Ground-state bootstrap of a Fermi–Pasta–Ulam–Tsingou chain with fixed ends

On the whole of ℝ², with ħ = 1, H = ½(p_x² + p_y²) + V and
  V = 0.5[x² + (y − x)² + y²] + 0.25[x⁴ + (y − x)⁴ + y⁴] − 0.25y².
Bound the ground energy E₀ on both sides.

Bounds, including derived ones, are rounded outwards (lower ones down, upper ones up). Widths and growth factors come from the printed numbers, and keep two significant digits.

Expanded, V = 0.5x⁴ − x³y + 1.5x²y² − xy³ + 0.5y⁴ + x² − xy + 0.75y². The ground state is invariant under (x, y) → (−x, −y). The partial derivatives of V are
  V_x = 2x³ − 3x²y + 3xy² − y³ + 2x − y
  V_y = −x³ + 3x²y − 3xy² + 2y³ − x + 1.5y
Stationarity, ⟨[H, O]⟩ = 0, gives
  O = xp_x: ⟨p_x²⟩ = 2⟨x⁴⟩ − 3⟨x³y⟩ + 3⟨x²y²⟩ − ⟨xy³⟩ + 2⟨x²⟩ − ⟨xy⟩
  O = yp_y: ⟨p_y²⟩ = −⟨x³y⟩ + 3⟨x²y²⟩ − 3⟨xy³⟩ + 2⟨y⁴⟩ − ⟨xy⟩ + 1.5⟨y²⟩
  O = xp_y − yp_x: −⟨x⁴⟩ + ⟨x³y⟩ − ⟨xy³⟩ + ⟨y⁴⟩ − ⟨x²⟩ − 0.5⟨xy⟩ + ⟨y²⟩ = 0
So E₀ = ⟨ε⟩, with ε = 1.5x⁴ − 3x³y + 4.5x²y² − 3xy³ + 1.5y⁴ + 2x² − 2xy + 1.5y².

Every state has ⟨O†O⟩ ≥ 0, and the ground state also has ⟨O†[H, O]⟩ ≥ 0, as O cannot lower its energy. For O = ∂_x + W, with a polynomial W, these are ⟨P⟩ ≥ 0 and ⟨N⟩ ≥ 0, where
  P = xV_x + W² − W_x, N = ½V_xx − 2WV_x + 0.5|∇W|², and likewise in the other variables.

From below:
  O = ∂_x + 1.7x − 0.5y: P₁ = 2x⁴ − 3x³y + 3x²y² − xy³ + 4.89x² − 2.7xy + 0.25y² − 1.7
  O = ∂_y − 0.5x + 1.6y: P₂ = −x³y + 3x²y² − 3xy³ + 2y⁴ + 0.25x² − 2.6xy + 4.06y² − 1.6
  ε − 0.5P₁ − 0.5P₂ = 0.5x⁴ − x³y + 1.5x²y² − xy³ + 0.5y⁴ − 0.57x² + 0.65xy − 0.655y² + 1.65
This equals 1.43 + vᵀGv, where the positive pivots of G's Gaussian elimination show that it is a sum of squares:
  v = (y², xy, x², 1), G = [0.5, −0.5, 0.43, −0.3275; −0.5, 0.64, −0.5, 0.325; 0.43, −0.5, 0.5, −0.285; −0.3275, 0.325, −0.285, 0.22], pivots ≈ 0.50, 0.14, 0.095, 0.0052
Hence E₀ ≥ 1.43.

From above:
  O = ∂_x + 2.2x − 0.1y: N₃ = −8.8x⁴ + 13.6x³y − 13.8x²y² + 5xy³ − 0.2y⁴ − 5.8x² + 1.8xy + 1.3y² + 3.425
  O = ∂_y − 0.1x + 2.1y: N₄ = −0.2x⁴ + 4.8x³y − 13.2x²y² + 13xy³ − 8.4y⁴ + 1.3x² + 1.5xy − 3.3y² + 2.96
  −ε − 0.24N₃ − 0.26N₄ = 0.664x⁴ − 1.512x³y + 2.244x²y² − 1.58xy³ + 0.732y⁴ − 0.946x² + 1.178xy − 0.954y² − 1.5916
This equals −1.96 + vᵀGv:
  v = (y², xy, x², 1), G = [0.732, −0.79, 0.6, −0.477; −0.79, 1.044, −0.756, 0.589; 0.6, −0.756, 0.664, −0.473; −0.477, 0.589, −0.473, 0.3684], pivots ≈ 0.73, 0.19, 0.11, 0.014
Hence E₀ ≤ 1.96.

Give weight 1 to x and y and weight 2 to each momentum. Both conditions, for all O up to a total weight, and stationarity, for products of two such O, form a semidefinite program in the moments. Its least and greatest ⟨H⟩ bound E₀, and its duals are checked exactly. The width between the bounds is relative to the zero-point energy, E₀ − min V ≈ 1.61.

constraints | free moments | lower | upper | width | seconds
⟨V⟩ with position moments only | 8 | −0.0001 | none | — | 0.01
weight 2, without ⟨O†[H, O]⟩ ≥ 0 | 7 | 1.46 | none | — | 0.02
weight 2 (8 operators) | 7 | 1.46 | 1.81 | 0.22 | 0.03
weight 3 (16 operators) | 15 | 1.60823 | 1.6152 | 0.0043 | 0.05
weight 4 (30 operators) | 24 | 1.60880967 | 1.608837 | 1.7×10⁻⁵ | 0.2
weight 5 (50 operators) | 39 | 1.60881047 | 1.60881049 | 1.2×10⁻⁸ | 0.5

Trial states give E₀ ≤ 1.713 (Hartree product) and E₀ ≤ 1.60881048 (44 oscillator states a variable). The bootstrap's upper bound passes the first at weight 3.

With constraints left out at weight 3, each bound's distance from the opposite end of the best interval, [1.60881047, 1.60881048], grows by the factor in brackets:

restriction | lower | upper
momenta appear in no product | 1.6061 (×4.7) | 1.80 (×30)
⟨O†O⟩ only without momenta | 0.88 (×1300) | 1.79 (×28)
⟨O†[H, O]⟩ ≥ 0 only to weight 2, stationarity kept | 1.46 (×260) | 1.81 (×31)
no O of weight 3 acts on x | 1.559 (×86) | 1.72 (×17)
no O of weight 3 acts on y | 1.546 (×110) | 1.673 (×10)

The same constraints bound other means. The further columns are uncertified.

mean of | certified at weight 3 | a loose optimum at weight 2, without ⟨O†[H, O]⟩ ≥ 0 | Hartree product state
x² | [0.2885, 0.2916] | 0.3210 | 0.24
y² | [0.3082, 0.3120] | 0.35 | 0.26
xy | [0.0927, 0.0959] | 0.100 | 0 within 10⁻⁴
x⁴ | [0.2417, 0.2478] | 0.1747 | 0.17
p_x² | [0.9592, 0.9643] | 0.85 | 1.02

The loose optimum has ⟨x⁴⟩/⟨x²⟩² = 1.70, while the true ratio is in [2.84, 2.98]. O = 0.93x + y − 0.03x³ − 0.03x²y − 0.05xy² has zero mean, ⟨O[H, O]⟩ ≤ 0.8744 and ⟨O²⟩ ≥ 0.6848, so E₁ − E₀ ≤ 1.277 (diagonalization gives 1.259). The harmonic approximation min V + ½Σω, with min V ≈ 0 and ω ≈ 0.85, 1.67, gives 1.26, which is provably too low.